Casimir bounds for Fe₁₀ as a supertetrahedron

All 10 sites are Fe³⁺ (s = 5/2). H = Σ J Sᵢ·Sⱼ over 24 bonds (model values, cm⁻¹):
J = 40 on 1–5, 1–6, 1–7, 2–5, 2–8, 2–9, 3–6, 3–8, 3–10, 4–7, 4–9, 4–10
J = 30 on 5–6, 5–7, 5–8, 5–9, 6–7, 6–8, 6–10, 7–9, 7–10, 8–9, 8–10, 9–10
Bound E₀, the lowest of its 6.0×10⁷ energies, by splitting H into solvable pieces.

Bounds are rounded outwards (lower ones down, upper ones up). Gaps, the slack and its shares come from the printed numbers.

If H is a sum of pieces, E₀ is at least the sum of their lowest eigenvalues. S(A) sums the spins on the sites A, so S(A)² = Σ s(s+1) + 2Σ Sᵢ·Sⱼ. Two such spins of sizes a and b, coupled to c (written a ⊗ b → c), have S(A)·S(B) = [c(c+1) − a(a+1) − b(b+1)]/2. Images are under the 24 symmetries generated by (2 3)(5 6)(9 10), (3 4)(6 7)(8 9) and (1 2)(6 8)(7 9).

Minimizing each bond, E₀ ≥ −12×40×(5/2)×(5/2 + 1) − 12×30×(5/2)×(5/2 + 1) = −7350. That would need S₅·S(1,2,6,7,8,9) = −6×8.75 = −52.5, below its minimum −40.

A star is a site with some of its neighbours. A linear program shares the couplings among stars:
  15 S₅·S(1,2,6,7,8,9) ≥ −15×(5/2)×(15 + 1) = −600 [6 images]
  25 S₁·S(5,6,7) ≥ −25×(5/2)×(15/2 + 1) = −531.25; likewise S₂·S(5,8,9), S₃·S(6,8,10) and S₄·S(7,9,10)
Pairs in several pieces get their full J: 25 + 15 = 40 on 1–5; 2×15 = 30 on 5–6 (and pairs equivalent by symmetry). So E₀ ≥ −6×600 − 4×531.25 = −5725. No weights do better: ⟨Sᵢ·Sⱼ⟩ = −85/12 on 1–5, 1–6, 1–7, 2–5, 2–8, 2–9, 3–6, 3–8, 3–10, 4–7, 4–9, 4–10; −155/24 on 5–6, 5–7, 5–8, 5–9, 6–7, 6–8, 6–10, 7–9, 7–10, 8–9, 8–10, 9–10 obeys all such inequalities at this energy. But it makes S(1,5,6,7)² = 35 + 2×(−3×85/12 − 3×155/24) = −46.25, below its minimum 0.

Adding triangles and tetrahedra:
  10 S(1,5,6,7)² ≥ 0; likewise S(2,5,8,9)², S(3,6,8,10)² and S(4,7,9,10)²
  5 S(1,5,6)² ≥ 5×(1/2)×(3/2) = 3.75 [12 images]
Pairs in several pieces get their full J: 20 + 2×10 = 40 on 1–5; 20 + 10 = 30 on 5–6 (and pairs equivalent by symmetry). Subtract the squares' s(s+1) terms, 340×8.75 = 2975. So E₀ ≥ 12×3.75 − 2975 = −2930. Bicliques such as S(5,10)·S(6,7,8,9) gain nothing.

S(A)², S(B)² and S(A)·S(B) commute, so mixed pieces are solvable too, bonded or not:
  2 S₅·S(1,2,6,7,8,9) + 0.5 S(1,2,6,7,8,9)² is least at 5/2 ⊗ 5 → 5/2: 2×(−15) + 0.5×30 = −15 [6 images]
  −S(1,5,6)·S(4,9,10) + 0.45 S(1,5,6)² + 0.45 S(4,9,10)² is least at 1/2 ⊗ 1/2 → 1: −0.25 + 0.45×0.75 + 0.45×0.75 = 0.425 [6 images]
  34.2 S₁·S(5,6,7) + 12.05 S(5,6,7)² is least at 5/2 ⊗ 7/2 → 1: 34.2×(−11.25) + 12.05×15.75 = −194.9625 [4 images]
Pairs in several pieces get their full J: 1 − 1 = 0 on 1–2; 34.2 + 2 + 2×1 + 2×0.9 = 40 on 1–5; 2×1 − 2×1 = 0 on 1–8; 24.1 + 2×2 + 2×1 + 0.9 − 1 = 30 on 5–6; 4×1 − 4×1 = 0 on 5–10 (and pairs equivalent by symmetry). Subtract the squares' s(s+1) terms, 178.8×8.75 = 1564.5. So E₀ ≥ −6×15 + 6×0.425 − 4×194.9625 − 1564.5 = −2431.8.

Any state's mean energy bounds E₀ from above. A collinear state with 3, 4, 5, 7, 8 down frustrates 1–6, 2–9, 3–8, 4–7, 5–7, 5–8, 6–10, 9–10 and gives −8×250 − 8×187.5 + 4×187.5 + 4×250 = −1750. In a coupled state Sᵢ acts as gᵢS(A) (projection theorem), with g = 1 at first. Joining A to B adds the energy K times the product S(A)·S(B), where K = Σ J gᵢgⱼ over the bonds between them:
  Align S(1,4) to 5: g = 1/2.
  Align S(2,3) to 5: g = 1/2.
  Align S(5,10) to 5: g = 1/2.
  Align S(6,9) to 5: g = 1/2.
  S(2,3) with S₈, 5 ⊗ 5/2 → 5/2: product (8.75 − 30 − 8.75)/2 = −15, K = 2×40×(1/2) = 40, energy −600; g scales by (30 − 15)/8.75 = 12/7 and −5/7.
  S(1,4) with S₇, 5 ⊗ 5/2 → 5/2: product (8.75 − 30 − 8.75)/2 = −15, K = 2×40×(1/2) = 40, energy −600; g scales by (30 − 15)/8.75 = 12/7 and −5/7.
  S(5,10) with S(6,9), 5 ⊗ 5 → 2: product (6 − 30 − 30)/2 = −27, K = 4×30×(1/2)×(1/2) = 30, energy −810; g scales by 1/2 and 1/2.
  S(1,4,7) with S(2,3,8), 5/2 ⊗ 5/2 → 5: product (30 − 8.75 − 8.75)/2 = 6.25, K = 0, energy 0; g scales by 1/2 and 1/2.
  S(1,2,3,4,7,8) with S(5,6,9,10), 5 ⊗ 2 → 3: product (12 − 30 − 6)/2 = −12, K = 8×40×(1/4)×(3/7) + 8×30×(−5/14)×(1/4) = 90/7, energy −1080/7.
So E₀ ≤ −2×600 − 810 − 1080/7 = −15150/7, with S = 3.

method | certified E₀ | relative gap to −2248.7
24 bonds | ≥ −7350.0 | 227%
+ 358 stars | ≥ −5725.0 | 155%
+ 24 triangles and tetrahedra | ≥ −2930.0 | 30%
+ 66 bicliques | ≥ −2930.0 | 30%
16 pieces as above | ≥ −2431.8 | 8.1%
best mixed pieces found (0.1 s) | ≥ −2431.1 | 8.1%
SDP, ⟨O†O⟩ ≥ 0 for O linear in the spins (5 moments, <0.1 s) | ≥ −2508.4 | 12%
SDP, O quadratic (69 moments, <0.1 s) | ≥ −2335.9 | 3.9%
collinear | ≤ −1750.0 | 22%
coupled | ≤ −2164.2 | 3.8%
matrix-product state (80 multiplets kept, S = 2, 4 s) | ≤ −2248.7 | 0

Uncertified ⟨Sᵢ·Sⱼ⟩, averaged over images, in the matrix-product state (coupled state in brackets): −3.75 (−3.36) on 1–5, −1.25 (−1.54) on 5–6. The last split's slack, −2248.7 + 2431.8 = 183.1, divides among its pieces by how far their means in that state (from unrounded correlations) exceed their minima:
piece | mean | minimum | share with images
34.2 S₁·S(5,6,7) + 12.05 S(5,6,7)² | −158.6 | −194.9625 | 79%
−S(1,5,6)·S(4,9,10) + 0.45 S(1,5,6)² + 0.45 S(4,9,10)² | 3.6 | 0.425 | 10%
2 S₅·S(1,2,6,7,8,9) + 0.5 S(1,2,6,7,8,9)² | −12.0 | −15 | 10%
Rounding makes the shares total 99%.